LiB⁷⁺ at a bond length of 0.6, lowest π state: bounding the mean inverse distance from the nucleus of charge 5 from both sides by a moment bootstrap

An electron moves around two fixed nuclei on the z axis: A, of charge 5, at z = −0.3, and B, of charge 3, at z = 0.3. The boron nucleus is A, not B. The electron's distances are a from A and b from B. E is the lowest level with angular momentum 1 about the z axis. In atomic units, without the constant Coulomb energy between A and B,
  H = −∇²/2 + V, with V = −5/a − 3/b.
Take it as known from a trial state that E ≤ −6.6685. The trial state's other means are not bounds, however. The task is to bound the mean inverse distance from the nucleus of charge 5 in the exact state, without a basis set.

Use the prolate spheroidal coordinates λ = 5(a + b)/3 and μ = 5(a − b)/3, and let p = λ² − μ², so that λ ≥ 1, −1 ≤ μ ≤ 1 and V = 20μ/(3p) − 80λ/(3p). The lowest state is unique and has no nodes beyond those that its symmetry forces, so it is χ times a function of λ and μ, where χ = x + iy. As ∇²χ = 0, ∇²(χf) = χΔf, where Δf = ∇²f + 2∇χ·∇f/χ. Then
  |∇λ|² = 100(λ² − 1)/(9p), |∇μ|² = 100(1 − μ²)/(9p), ∇λ·∇μ = 0, Δλ = 400λ/(9p), Δμ = −400μ/(9p).
The quantity to bound is the mean of O = 10λ/(3p) − 10μ/(3p). In the trial state, which comes from a large variational calculation, this mean is about 1.543 (computed).

Let ψ be the lowest state, ⟨X⟩ the mean of X with weight |ψ|², and g = ∇ ln(ψ/χ). For any function f, ⟨f(H − E)⟩ = 0, which after integrating by parts reads
  ⟨f|g|²/2 + f(V − E) − Δf/4⟩ = 0.
For any vector field Y, integrating by parts gives
  ⟨Y·g + div Y/2⟩ = 0,
where div includes the weight |χ|², so that div(h∇v) = ∇h·∇v + hΔv. Here Y and ∇f must stay bounded near the charges, have no jumps, and grow at most like a power, so that no boundary term is left. The bootstrap keeps a few of these identities, forgets that they come from a wave function, and allows any probability distribution of the configuration and of g that satisfies them. The bound is the most extreme mean of any allowed distribution. An identity that this distribution already satisfies can't improve it alone. One that it violates may not either, if other distributions tie with it. To prove a bound, add the identities with multipliers, so that f and Y become sums. Completing the square in g gives
  ⟨f(V − E) − Δf/4 + div Y/2 − |Y|²/(2f)⟩ ≤ 0, provided that f ≥ 0.
As f ≥ 0, this stays true with E raised to −6.6685. Call the function in these brackets U. Then if O + U ≥ C everywhere, ⟨O⟩ ≥ C, and if O − U ≤ C everywhere, ⟨O⟩ ≤ C. “Proved” means that this was verified rigorously for all configurations by Bernstein subdivision. Proved bounds are rounded outwards. Limits are for ε → 0⁺, and a vanishing probability can still add to a mean that is large there. The distributions are rounded, so they meet even the kept identities only to within about 3% of their terms.

Each round scans a list of 26 simple identities (27 for the upper bound) for single additions, taking each f with its matching Y. It also looks for groups, by adding all the identities up to some degree and, if they gain, dropping the least useful in turn. It sets aside additions that gain too little, are numerically doubtful, or would bring more than 6 new identities or 14 in all. Of the rest it keeps the one with the largest estimate of ln(old gap/new gap)/(n + 1), even if another has a better bound. Here n is the number of identities added, and the gap is to the trial state's mean of O. Any other additions shown are picked afterwards, and only if their bounds are worse and don't nearly tie. The tests on the distributions also come afterwards, and play no part in the choice.

First the lower bound. Start with (1) and (2):
  (1) f = 1: ⟨|g|²⟩/2 + 20⟨μ/p⟩/3 − 80⟨λ/p⟩/3 − E = 0.
  (2) Y = ∇λ: ⟨∇λ·g⟩ + 200⟨λ/p⟩/9 = 0.
With f = 0.5 and Y = 0.45∇λ, ⟨O⟩ ≥ 1.08 is proved.
The allowed distribution with the smallest ⟨O⟩ is about this one (computed), which no wave function has:
  probability 1 at λ = 6, μ = 1 (on the axis, 1.5 from B), with g = −0.9∇λ
  probability 0.37ε at λ = 1 + ε, μ = 1 (at B), with g = −0.9∇λ
  probability 0.18ε at λ = 1, μ = ε − 1 (at A), with g = −0.9∇λ

Round 1. Some of the candidate identities, tested on this distribution with E = −6.6685:
  (3) f = λμ: ⟨λμ|g|²⟩/2 + 20⟨λμ²/p⟩/3 − 80⟨λ²μ/p⟩/3 − E⟨λμ⟩ = 0.
    Here the left side is 27.0 + 3.0 − 30.0 + 40.0 ≈ 40.0.
  (4) Y = λμ∇λ: ⟨λμ∇λ·g⟩ + 250⟨λ²μ/p⟩/9 − 50⟨μ/p⟩/9 = 0.
    Here the left side is −60.0 + 31.2 − 0.7 ≈ −29.5.
  (5) f = λ: ⟨λ|g|²⟩/2 − 100⟨λ/p⟩/9 − 80⟨λ²/p⟩/3 + 20⟨λμ/p⟩/3 − E⟨λ⟩ = 0.
    Here the left side is 27.0 − 5.0 − 34.8 + 1.8 + 40.0 ≈ 29.0.
  (6) Y = λ∇λ: ⟨λ∇λ·g⟩ + 250⟨λ²/p⟩/9 − 50⟨1/p⟩/9 = 0.
    Here the left side is −60.0 + 36.2 − 1.7 ≈ −25.5.
  (7) Y = ∇μ: ⟨∇μ·g⟩ − 200⟨μ/p⟩/9 = 0.
    Here the left side is 0 − 2.75 ≈ −2.75.
  (8) Y = λμ∇μ: ⟨λμ∇μ·g⟩ + 50⟨λ/p⟩/9 − 250⟨λμ²/p⟩/9 = 0.
    Here the left side is 0 + 2.5 − 12.4 ≈ −9.9.
  (9) Y = μ∇μ: ⟨μ∇μ·g⟩ + 50⟨1/p⟩/9 − 250⟨μ²/p⟩/9 = 0.
    Here the left side is 0 + 1.69 − 8.43 ≈ −6.74.
Adding identities to those kept so far would give (computed):
  (3) and (4): no gain (meaning under about 1% of what is left to gain)
  (5) and (6): no gain
  (7): ⟨O⟩ ≥ 1.18
  (8): ⟨O⟩ ≥ 1.30
  (9): ⟨O⟩ ≥ 1.33
Keep (9). With f = 0.51 and Y = 0.42∇λ − 0.08μ∇μ, ⟨O⟩ ≥ 1.33 is proved.
The allowed distribution with the smallest ⟨O⟩ is about this one (computed), which no wave function has:
  probability 0.81 at λ = 2.82, μ = −0.46 (0.71 from A), with g = −0.824∇λ − 0.072∇μ
  probability 0.19 at λ = 2.84, μ = 0.45 (0.72 from B), with g = −0.824∇λ + 0.071∇μ

Round 2. Some of the candidate identities, tested on this distribution with E = −6.6685:
  (7) as above.
    Here the left side is −0.051 + 0.828 ≈ 0.777.
  (5) as above.
    Here the left side is 9.6 − 4.0 − 27.4 − 0.7 + 18.8 ≈ −3.7.
  (6) as above.
    Here the left side is −23.2 + 28.5 − 0.7 ≈ 4.6.
  (10) Y = μ∇λ: ⟨μ∇λ·g⟩ + 200⟨λμ/p⟩/9 = 0.
    Here the left side is 2.36 − 2.33 ≈ 0.03.
  (8) as above.
    Here the left side is 0.11 + 2.02 − 2.12 ≈ 0.01.
Adding identities to those kept so far would give (computed):
  (7): ⟨O⟩ ≥ 1.368
  (5), (6), (7) and (10): ⟨O⟩ ≥ 1.447
  (5) and (6): ⟨O⟩ ≥ 1.385
  (10): no gain
  (8): no gain
Keep (5), (6), (7) and (10). Leaving one of them out would give, for example (computed):
  (5), (6) and (7) alone: ⟨O⟩ ≥ 1.426
  (5), (7) and (10) alone: ⟨O⟩ ≥ 1.368
With f = 0.625 + 0.137λ and Y = (0.58 + 0.15λ + 0.02μ)∇λ + (0.14 − 0.18μ)∇μ, ⟨O⟩ ≥ 1.444 is proved.

Round 3. Some of the candidate identities:
  (11) Y = μ²∇λ: ⟨μ²∇λ·g⟩ + 200⟨λμ²/p⟩/9 = 0.
  (12) Y = λ∇μ: ⟨λ∇μ·g⟩ − 200⟨λμ/p⟩/9 = 0.
  (13) Y = λ²∇μ: ⟨λ²∇μ·g⟩ − 200⟨λ²μ/p⟩/9 = 0.
  (14) f = μ: ⟨μ|g|²⟩/2 + 100⟨μ/p⟩/9 − 80⟨λμ/p⟩/3 + 20⟨μ²/p⟩/3 − E⟨μ⟩ = 0.
Adding identities to those kept so far would give (computed):
  (11): ⟨O⟩ ≥ 1.478
  (12): ⟨O⟩ ≥ 1.452
  (13): ⟨O⟩ ≥ 1.453
  (14): ⟨O⟩ ≥ 1.454
Keep (11). With f = 0.533 + 0.183λ and Y = (0.512 + 0.2λ + 0.04μ − 0.04μ²)∇λ + (0.15 − 0.181μ)∇μ, ⟨O⟩ ≥ 1.474 is proved.
The allowed distribution with the smallest ⟨O⟩ is about this one (computed), which no wave function has:
  probability 0.801 at λ = 2.41, μ = −0.36 (0.62 from A), with g = −∇λ − 0.22∇μ
  probability 0.1 at λ = 6.6, μ = 0.5 (1.8 from B), with g = −1.06∇λ − 0.034∇μ
  probability 0.07 at λ = 2.4, μ = 1 (on the axis, 0.42 from B), with g = −1.02∇λ + 0.032∇μ
  probability 0.029 at λ = 1, μ = 0.5 (between A and B, 0.15 from B), with g = −1.01∇λ − 0.083∇μ

Round 4. Some of the candidate identities, tested on this distribution with E = −6.6685:
  (8) as above.
    Here the left side is 0.24 + 2.38 − 2.58 ≈ 0.04.
  (14) as above.
    Here the left side is −0.66 − 0.17 + 1.60 + 0.29 − 1.03 ≈ 0.03.
  (15) f = μ²: ⟨μ²|g|²⟩/2 − 50⟨1/p⟩/9 + 250⟨μ²/p⟩/9 − 80⟨λμ²/p⟩/3 + 20⟨μ³/p⟩/3 − E⟨μ²⟩ = 0.
    Here the left side is 1.05 − 1.09 + 1.20 − 2.48 + 0.09 + 1.37 ≈ 0.14.
  (16) Y = μ²∇μ: ⟨μ²∇μ·g⟩ + 100⟨μ/p⟩/9 − 100⟨μ³/p⟩/3 = 0.
    Here the left side is −0.046 − 0.173 − 0.442 ≈ −0.661.
  (13) as above.
    Here the left side is −1.80 + 3.12 ≈ 1.32.
Adding identities to those kept so far would give (computed):
  (8): no gain
  (16): ⟨O⟩ ≥ 1.482
  (8), (13), (14), (15) and (16): ⟨O⟩ ≥ 1.538
  (14): ⟨O⟩ ≥ 1.480
Keep (8), (13), (14), (15) and (16). Leaving one of them out would give, for example (computed):
  (8), (14), (15) and (16) alone: ⟨O⟩ ≥ 1.521
  (13), (14), (15) and (16) alone: ⟨O⟩ ≥ 1.527
With f = 0.29719 + 0.227λ + 0.34μ − 0.04μ² and Y = (0.2673 + 0.248λ + 0.342μ − 0.045μ²)∇λ + (0.1647 + 0.0266μ + 0.018λ² − 0.046λμ − 0.09μ²)∇μ, ⟨O⟩ ≥ 1.5378 is proved.

Now the upper bound. Start with (1) and (2).
With f = 0.26 and Y = 0.7∇λ, ⟨O⟩ ≤ 8.8 is proved.

Round 1. Adding identities to those kept so far would give (computed):
  (3) and (4): no gain
  (8): ⟨O⟩ ≤ 2.7
  (9): ⟨O⟩ ≤ 2.4
  (7) and (9): ⟨O⟩ ≤ 1.8
  (7): ⟨O⟩ ≤ 2.8
  (10) and (14): ⟨O⟩ ≤ 6.3
Keep (7) and (9). With f = 0.94 and Y = 1.1∇λ + (0.45 − 0.25μ)∇μ, ⟨O⟩ ≤ 1.82 is proved.
The allowed distribution with the largest ⟨O⟩ is about this one (computed), which no wave function has:
  probability 0.89 at λ = 2.16, μ = −0.4 (0.53 from A), with g = −1.17∇λ − 0.585∇μ
  probability 0.11 at λ = 2.14, μ = 1 (on the axis, 0.34 from B), with g = −1.17∇λ − 0.21∇μ

Round 2. Some of the candidate identities, tested on this distribution with E = −6.6685:
  (14) as above.
    Here the left side is −1.49 − 0.54 + 2.80 + 0.42 − 1.64 ≈ −0.45.
  (10) as above.
    Here the left side is 2.34 − 2.33 ≈ 0.01.
  (5) as above.
    Here the left side is 14.4 − 5.5 − 28.3 − 0.7 + 14.4 ≈ −5.7.
  (6) as above.
    Here the left side is −23.4 + 29.5 − 1.3 ≈ 4.8.
  (8) as above.
    Here the left side is 0.93 + 2.74 − 3.72 ≈ −0.05.
  (17) f = λ²: ⟨λ²|g|²⟩/2 + 50⟨1/p⟩/9 − 250⟨λ²/p⟩/9 − 80⟨λ³/p⟩/3 + 20⟨λ²μ/p⟩/3 − E⟨λ²⟩ = 0.
    Here the left side is 31.0 + 1.3 − 29.5 − 61.1 − 1.5 + 31.0 ≈ −28.8.
  (12) as above.
    Here the left side is −2.33 + 2.33 ≈ 0.00.
Adding identities to those kept so far would give (computed):
  (10) and (14): ⟨O⟩ ≤ 1.733
  (5), (6), (8), (10), (14) and (17): ⟨O⟩ ≤ 1.588
  (5) and (6): no gain
  (12): no gain
  (10): no gain
Keep (5), (6), (8), (10), (14) and (17). Leaving one of them out would give, for example (computed):
  (5), (6), (8), (10) and (14) alone: ⟨O⟩ ≤ 1.732
  (5), (6), (10), (14) and (17) alone: ⟨O⟩ ≤ 1.601
With f = 1.8415 − 0.21λ − 0.265μ + 0.01λ² and Y = (1.791 − 0.13λ − 0.3μ)∇λ + (0.5 − 0.53μ + 0.04λμ)∇μ, ⟨O⟩ ≤ 1.59 is proved.
The allowed distribution with the largest ⟨O⟩ is about this one (computed), which no wave function has:
  probability 0.34 at λ = 2.01, μ = 0.33 (0.50 from B), with g = −1.04∇λ − 0.26∇μ
  probability 0.24 at λ = 3.65, μ = 0.17 (1.0 from B), with g = −1.09∇λ − 0.374∇μ
  probability 0.24 at λ = 1.69, μ = −0.57 (0.34 from A), with g = −1.05∇λ − 0.458∇μ
  probability 0.18 at λ = 3.99, μ = −0.74 (0.98 from A), with g = −1.1∇λ − 0.57∇μ

Round 3. Some of the candidate identities, tested on this distribution with E = −6.6685:
  (11) as above.
    Here the left side is −2.25 + 2.19 ≈ −0.06.
  (18) Y = λ²∇λ: ⟨λ²∇λ·g⟩ + 100⟨λ³/p⟩/3 − 100⟨λ/p⟩/9 = 0.
    Here the left side is −88.0 + 92.7 − 5.0 ≈ −0.3.
  (15) as above.
    Here the left side is 1.24 − 1.17 + 1.31 − 2.63 − 0.13 + 1.47 ≈ 0.09.
  (12) as above.
    Here the left side is −1.40 + 1.27 ≈ −0.13.
Adding identities to those kept so far would give (computed):
  (11): no gain
  (18): no gain
  (11) and (15): no gain
  (12) and (18): ⟨O⟩ ≤ 1.580
  (12): ⟨O⟩ ≤ 1.583
Keep (12) and (18). With f = 1.5627 − 0.302λ − 0.222μ + 0.018λ² and Y = (1.486 − 0.23λ − 0.23μ + 0.009λ²)∇λ + (0.53 − 0.07λ − 0.42μ + 0.04λμ)∇μ, ⟨O⟩ ≤ 1.581 is proved.
One more round was tried, but did not end in a better proved bound.

Together, 1.5378 ≤ ⟨O⟩ ≤ 1.581.